Levels of a potential that changes its power in two dimensions, bounded by its classical partition function

In the continuum in two dimensions, H = −∇² + V(r) (ħ = 1, mass ½), with V(r) = 30r⁴/(1 + r²). Bound the lowest level E for |m| = 0, 1, 2, 3, 7, 9 and 10, from integrals of the Boltzmann factor e^(−tV). Errors, in brackets, are relative to the kinetic energy.

Bounds are rounded outwards (lower ones down, upper ones up). Errors come from the printed numbers, unless stated otherwise.

Dividing out r^|m| makes each of these levels a ground state in D = 2 + 2|m| dimensions. There the classical partition function is Z = cJ/t^(D/2), with J = ∫r^(D−1) e^(−tV) dr and c = 2^(1−D)/Γ(D/2). Golden–Thompson gives e^(−tE) ≤ Z for every t (Symanzik's bound). One can instead bound the kinetic energy by the density's entropy (log-Sobolev), and then use Gibbs' variational principle. That raises the bound to E ≥ (D ln(e/2) − ln Z)/t, which is exact for an oscillator. For comparison, Hardy's inequality gives E ≥ min[V + 0.25(D − 2)²/r²]. From above, ψ = e^(−tV/2) has the energy ⟨V⟩ + 0.25t²⟨V′²⟩, where V′ = 60r³(2 + r²)/(1 + r²)². Integrals are enclosed in interval arithmetic, and errors are measured from the middle of a validated node count's interval.

For m = 0, D = 2, c = 1/2 and 6.2267 < E < 6.2268, with a kinetic energy near 3.87.
- Symanzik, at t = 0.38: J ≈ 0.1553 and ln Z ≈ −1.588, so E ≥ 4.17 (53%).
- Log-Sobolev, at t = 0.26: J ≈ 0.19445, so tE is at least about 0.6137 + 0.9837, and E ≥ 6.143 (2.2%). Numerically, Gibbs' step causes 75% of the unrounded error.
- The trial state, at t = 0.24: ⟨V⟩ ≈ 2.522 and ⟨V′²⟩ ≈ 276.08, so E ≤ 6.50 (7.1%).

The log-Sobolev bound in the other sectors:
|m| | c | t | J | ln Z | lower
1 | 1/8 | 0.24 | 0.057472 | −2.0817 | 13.787 (1.1%)
2 | 1/64 | 0.22 | 0.0321490 | −3.05387 | 22.249 (0.64%)
3 | 1/768 | 0.214 | 0.0234431 | −4.22985 | 31.236 (0.39%)
7 | 1/165150720 | 0.198 | 0.050361 | −8.9550 | 70.023 (0.088%)
9 | 1/190253629440 | 0.194 | 0.16200 | −11.3928 | 90.360 (0.048%)
10 | 1/7610145177600 | 0.193 | 0.32854 | −12.6779 | 100.666 (0.037%)

The other two lower bounds, the trial state's upper bound, and the true level with its uncertified kinetic energy:
|m| | Hardy | Symanzik | trial state | E between | ⟨T⟩
1 | 5.40 (99.8%) | 9.43 (52%) | 14.19 (3.6%) | 13.8822 and 13.8823 | 8.50
2 | 12.9 (70%) | 15.2 (53%) | 22.61 (2.0%) | 22.3356 and 22.3357 | 13.5
3 | 21.4 (53%) | 21.5 (52%) | 31.54 (1.2%) | 31.3092 and 31.3093 | 18.7
7 | 59.4 (26%) | 48.9 (52%) | 70.17 (0.28%) | 70.0585 and 70.0586 | 40.5
9 | 79.6 (21%) | 63.4 (52%) | 90.463 (0.15%) | 90.3845 and 90.3846 | 51.5
10 | 89.9 (19%) | 70.8 (52%) | 100.753 (0.11%) | 100.6873 and 100.6874 | 57.1

Hardy beats Symanzik for |m| = 7, 9 and 10, but never beats log-Sobolev here.